A spin-1 Coulomb problem with Rashba coupling

In effective atomic units, H = ½p² + 1.5(S_xp_y − S_yp_x) − 1/r, with spin-1 matrices S. Enclose E, the lowest level with J_z = L_z + S_z = 0 and even parity in z, in the 3D continuum.

Bounds are rounded outwards (lower ones down, upper ones up), and each ε up to which W ≥ 0 is proved is rounded down. Gaps and percentages come from the printed numbers.

Without the attraction, H₀ has the lowest band ½p² − √((1.5p_y)² + (1.5p_x)²). Its minimum is at |p| = 1.5, where the energy is E₀ = −1.5²/2 = −1.125.

Absorbing the coupling into a matrix gauge field costs at most (2.25 + 2.25)/2, so the diamagnetic inequality gives E ≥ −0.5 − 2.25 = −2.75. Giving 0.195p² to the attraction puts its lowest level in this sector, n = 1, at −0.5/0.39. Then the band of H₀ − 0.195p² starts at −1.5²/1.22 = −225/122. Together, E ≥ −3.1264. From above, the trial function e^(−λr) with nℓ, m, spin = 1s, 0, 0 has ⟨H⟩ = 0.5λ² − λ, and λ = 1 gives E ≤ −0.5.

To prove E ≥ ε, show that H − ε has no negative eigenvalue. For a share t of the kinetic energy, write H − ε = [t(p² + λ²)/2 − 1/r] + W. The bracket is diagonal in the Sturmians, which are Coulomb functions with the common exponent λ and ⟨1/r⟩ = 1. Its entries are tλn − 1, with n = radial nodes + ℓ + 1, so only the first few are negative. If W ≥ 0, then W ≥ WP(PWP)⁻¹PW for any projector P (Aronszajn), and with P on a few Sturmians that leaves a finite matrix. For one function φ, with w = ⟨s, Wφ⟩ on each Sturmian s, the determinant changes sign, so that one negative eigenvalue is lifted, if ⟨φ, Wφ⟩ + Σw²/(tλn − 1) < 0. Sturmians left out of a table have w = 0.

Take t = 0.32, λ = 2.2 and ε = −2.43. Then the band of H₀ − 0.16p² starts at −1.5²/1.36 = −225/136. That is at least ε + tλ²/2 = −1.6556, so W ≥ 0. For the single Sturmian φ with nℓ, m, spin = 1s, 0, 0,
  Wφ = [1.496/r + 0.01 + 1.5(S_xp_y − S_yp_x)]φ.
The table has each operator's element between s and φ at λ = 1. By scaling, w is their sum with the weights 0.01/2.2 ≈ 0.0045455 and 1.5, plus 1.496 for s = φ.
s (nℓ, m, spin) | overlap | S_xp_y − S_yp_x | w | tλn − 1 | w²/(tλn − 1)
1s, 0, 0 | 1 | 0 | 1.501 | −0.296 | −7.611
2s, 0, 0 | −√2/2 | 0 | −0.003214 | 0.408 | 2.5e-5
2p, 1, −1 | 0 | −√2/2 | −1.061 | 0.408 | 2.759
2p, −1, +1 | 0 | −√2/2 | −1.061 | 0.408 | 2.759
The last column and ⟨φ, Wφ⟩ = 1.501 add up to −0.59 < 0. That lifts the bracket's only negative entry, so E ≥ −2.43.

A mixture φ = Σ c·s does better, at t = 0.28, λ = 2 and ε = −2.17. Then the band of H₀ − 0.14p² starts at −1.5²/1.44 = −1.5625. That covers ε + tλ²/2 = −1.61. With ⟨X⟩ for ⟨s, Xφ⟩ at λ = 2,
  w = ⟨s, Wφ⟩ = 1.44·n·c + 0.17⟨1⟩ + 1.5⟨S_xp_y − S_yp_x⟩.
s (nℓ, m, spin) | c | ⟨1⟩ | ⟨S_xp_y − S_yp_x⟩ | w | tλn − 1 | w²/(tλn − 1)
1s, 0, 0 | 10 | 5.000 | −4.243 | 8.886 | −0.44 | −179.5
2s, 0, 0 | 0 | −3.536 | 0 | −0.6011 | 0.12 | 3.011
2p, 1, −1 | 3 | 3.000 | −7.071 | −1.457 | 0.12 | 17.69
2p, −1, +1 | 3 | 3.000 | −7.071 | −1.457 | 0.12 | 17.69
3s, 0, 0 | 0 | 0 | 2.449 | 3.674 | 0.68 | 19.85
3p, 1, −1 | 0 | −1.500 | 0 | −0.2550 | 0.68 | 0.096
3p, −1, +1 | 0 | −1.500 | 0 | −0.2550 | 0.68 | 0.096
3d, 0, 0 | 0 | 0 | −3.464 | −5.196 | 0.68 | 39.70
Here Σ cw = 80.12 and the last column sums to −81.37. Their total is negative, so E ≥ −2.17.

Now P takes all Sturmians with n ≤ N. The upper bound is Rayleigh–Ritz's in the same shells, with its own λ, and both are checked in interval arithmetic.
N | functions | λ | t | lower | upper | gap/binding | seconds, given λ
1 | 1 | 2.2 | 0.32 | −2.43 | −0.5 | 2.3 | 0.008
2 | 4 | 2.1 | 0.27 | −2.14 | −1.69 | 0.54 | 0.01
3 | 8 | 2.1 | 0.24 | −2.030 | −1.872 | 0.19 | 0.008
5 | 21 | 2.1 | 0.23 | −1.9703 | −1.9579 | 0.015 | 0.009
7 | 40 | 2.1 | 0.229 | −1.96560 | −1.96475 | 0.0010 | 0.01
10 | 80 | 2.1 | 0.229 | −1.9652789 | −1.9652661 | 1.5e-5 | 0.02
14 | 154 | 2.1 | 0.22 | −1.965274163 | −1.965274115 | 5.7e-8 | 0.03
The binding energy obeys 0.840274115 ≤ E₀ − E ≤ 0.840274163, and relative gaps use its lower end. The earlier lower bounds fall short of the best upper one by 93% (diamagnetic inequality), 138% (shared kinetic energy), 55% (one-function projection) and 24% (mixture).

Perturbation theory from −1/2 adds −2.25 (ℓ = 1) at second order. Its total, −2.750, is below the best lower bound by 93% of the binding energy.

Keeping only the lowest angular momenta, at N = 10 and the same λ, with t searched afresh:
max ℓ | its weight in ψ at N = 14 (uncertified) | lower | upper
0 | 0.4842 | −2.41 | −0.4
1 | 0.3992 | −2.12 | −1.77
2 | 0.0805 | −2.015 | −1.907
3 | 0.0278 | −1.979 | −1.952
4 | 0.0061 | −1.9685 | −1.9615

At N = 10 and λ = 2.1, a small t leaves more Sturmians with tλn < 1, and a large t makes W ≥ 0 fail sooner:
t | 1/(tλ) | W ≥ 0 is proved up to ε = | lower
0.02 | 23.8 | −1.1921 | none found
0.06 | 7.94 | −1.3292 | −1.96549
0.1 | 4.76 | −1.4705 | −1.965325
0.229 | 2.08 | −1.9641 | −1.9652789
0.45 | 1.06 | −3.0378 | −3.04

The best Ritz function's moments (uncertified), with the first trial's in brackets, are ⟨1/r⟩ ≈ 1.36 (1.00), ⟨r⟩ ≈ 1.06 (1.50) and ⟨S_xp_y − S_yp_x⟩ ≈ −1.71 (0).

Other levels, bounded the same way:
sector | level | lower | upper | level − E ≥ | ≤
J_z = 1, even in z | 1 | −1.77910 | −1.77909 | 0.18617 | 0.18619
J_z = 2, even in z | 1 | −1.50571 | −1.50568 | 0.45956 | 0.45960
J_z = 0, odd in z | 1 | −1.33137 | −1.33136 | 0.63390 | 0.63392

Varying a factor on the coupling:
factor | E₀ | binding at least | at most
0.3 | −0.10125 | 0.57576 | 0.57577
0.7 | −0.55125 | 0.73586 | 0.73593
1 | −1.125 | 0.84027 | 0.84028
1.4 | −2.205 | 0.95531 | 0.95532